Quantum bond vibrations in a C₁₃H₉⁺ skeleton with one four-membered ring, one five-membered ring and one six-membered ring

In a Su–Schrieffer–Heeger model without Coulomb terms, 12 π electrons in all, each of spin ½, move on 13 carbon atoms, bonded along 1–2–3–4–5–6–1, 3–8–7–4, 7–9–10–11–12–13–9. The one-electron matrix h has −t on each of the 15 bonds, and each t is the coordinate of its own untruncated oscillator, with the potential (t − 1)²/κ and the quantum ω. In units of an unstrained bond's hopping, κ = 0.5 and ω = 0.05. Enclose the ground energy E, counted from the free oscillators' zero-point energy.

Bounds are rounded outwards (lower ones down, upper ones up), and both terms of a bond's energy are rounded so as to lower it. The tables' gaps come from the printed numbers.

At t = 1, det(x + h) = (x² + x − 1)(x¹¹ − x¹⁰ − 13x⁹ + 12x⁸ + 57x⁷ − 47x⁶ − 102x⁵ + 73x⁴ + 69x³ − 40x² − 10x + 2). The occupied Hückel levels are −2.484, −2.030, −1.499, −1.116, −0.793, −0.618, which before rounding give −17.079. A Lewis structure that doubles 1–6, 3–8, 4–5, 7–9, 10–11, 12–13, at t = 1.5, gives E ≤ −6·2.5 = −15.

At any geometry the electrons' energy is at least −tr|X| − μ, with X = h − μ, and tr|X| ≤ tr(A + XA⁻¹X)/2 for every matrix A > 0. That is quadratic in the t's, so H lies above a set of softened harmonic oscillators. For μ = 0 and a diagonal A, each atom adds −A/2. A bond gains −ct², with c the mean of 1/A on its two atoms, and its ground energy is −c/(1 − κc) + (ω/2)(√(1 − κc) − 1).
A = 2, as in McClelland's bound, gives E ≥ −13·1 − 15(0.6667 + 0.0034) = −23.0515. Better, take A = 1.9 on the nine atoms with two bonds and 2.3 on the four atoms with three bonds:
six bonds of type 2–2: c = 10/19, 1 − κc = 14/19, energy −0.7143 − 0.0036
six bonds of type 2–3: c = 210/437, 1 − κc = 332/437, energy −0.6326 − 0.0033
three bonds of type 3–3: c = 10/23, 1 − κc = 18/23, energy −0.5556 − 0.0029
So E ≥ −(9·1.9 + 4·2.3)/2 − 6·0.7179 − 6·0.6359 − 3·0.5585 = −22.9483.

From above, relaxing the bonds to t = 1 + κp, with p the bond order, moves the levels to −3.13, −2.63, −1.94, −1.48, −1.01, −0.91, at an elastic cost of 2.572. From the unrounded levels, that determinant gives E ≤ −19.629, and mixing in states with one phonon and one electron–hole pair gives E ≤ −19.652 (20 ms). The unrounded levels' HOMO–LUMO gap goes from 0.476 to 0.788. The tables give upper minus lower bound relative to the upper bound's gain over Hückel, here 2.573. The choice A = |X|, with μ at the Fermi level, makes the inequality exact at one geometry. At the relaxed one its diagonal is 1.76, 1.71, 1.98, 1.89, 1.76, 1.73, 1.91, 1.46, 1.96, 1.61, 1.67, 1.67, 1.61. The first two rows are worked above, and each later bound is a separate certificate with a full matrix A.
A | E ≥ | gap
a number | −23.0515 | 132%
by number of bonds | −22.9483 | 128%
|X| with every t ≈ 1.28 | −20.413 | 30%
|X| at the relaxed geometry | −19.740 | 3.4%
optimized (20 ms) | −19.736 | 3.3%

At the relaxed geometry the comparison potential touches the true one and is convex, so for classical nuclei that geometry is the global minimum (to 10⁻⁶ in energy). The optimized A leaves frequencies of 0.50, 0.52, 0.55, 0.64, 0.69, 0.71, 0.72, 0.74, 0.76, 0.78, 0.80, 0.83, 0.85, 0.86, 0.89 times ω. Against the determinant it loses 0.107, 2.0% of that in the potential's minimum and 98.0% in zero-point energy, while the phonon admixture gains 0.023. Uncertified:
bonds | Hückel p | relaxed t | mean t in the lower bound
1–2 | 0.69 | 1.35 | 1.35
1–6 | 0.60 | 1.30 | 1.30
2–3 | 0.56 | 1.28 | 1.28
3–4 | 0.40 | 1.21 | 1.21
3–8 | 0.55 | 1.28 | 1.28
4–5 | 0.64 | 1.33 | 1.33
4–7 | 0.41 | 1.18 | 1.18
5–6 | 0.66 | 1.32 | 1.32
7–8 | 0.41 | 1.20 | 1.21
7–9 | 0.61 | 1.34 | 1.33
9–10, 9–13 | 0.48 | 1.22 | 1.22
10–11, 12–13 | 0.76 | 1.40 | 1.39
11–12 | 0.53 | 1.23 | 1.24

one change | range of relaxed t | E ≥, relaxed A | E ≥, optimized A | E ≤ | gap
ω = 0.03 | as above | −19.696 | −19.694 | −19.643 | 2.0%
ω = 0.3 | as above | −20.288 | −20.220 | −19.746 | 18%
ω = 0.5 | as above | −20.727 | −20.569 | −19.807 | 28%
ω = 1 | as above | −21.825 | −21.355 | −19.924 | 50%
κ = 0.1 | 1.04 to 1.08 | −17.611 | −17.611 | −17.591 | 3.9%
κ = 0.2 | 1.08 to 1.15 | −18.142 | −18.142 | −18.104 | 3.7%
κ = 0.3 | 1.11 to 1.23 | −18.674 | −18.673 | −18.619 | 3.5%
κ = 1.2 | 1.33 to 2.04 | unstable | −23.548 | −23.324 | 3.6%
κ = 1.5 | 1.36 to 2.34 | unstable | −25.259 | −24.929 | 4.2%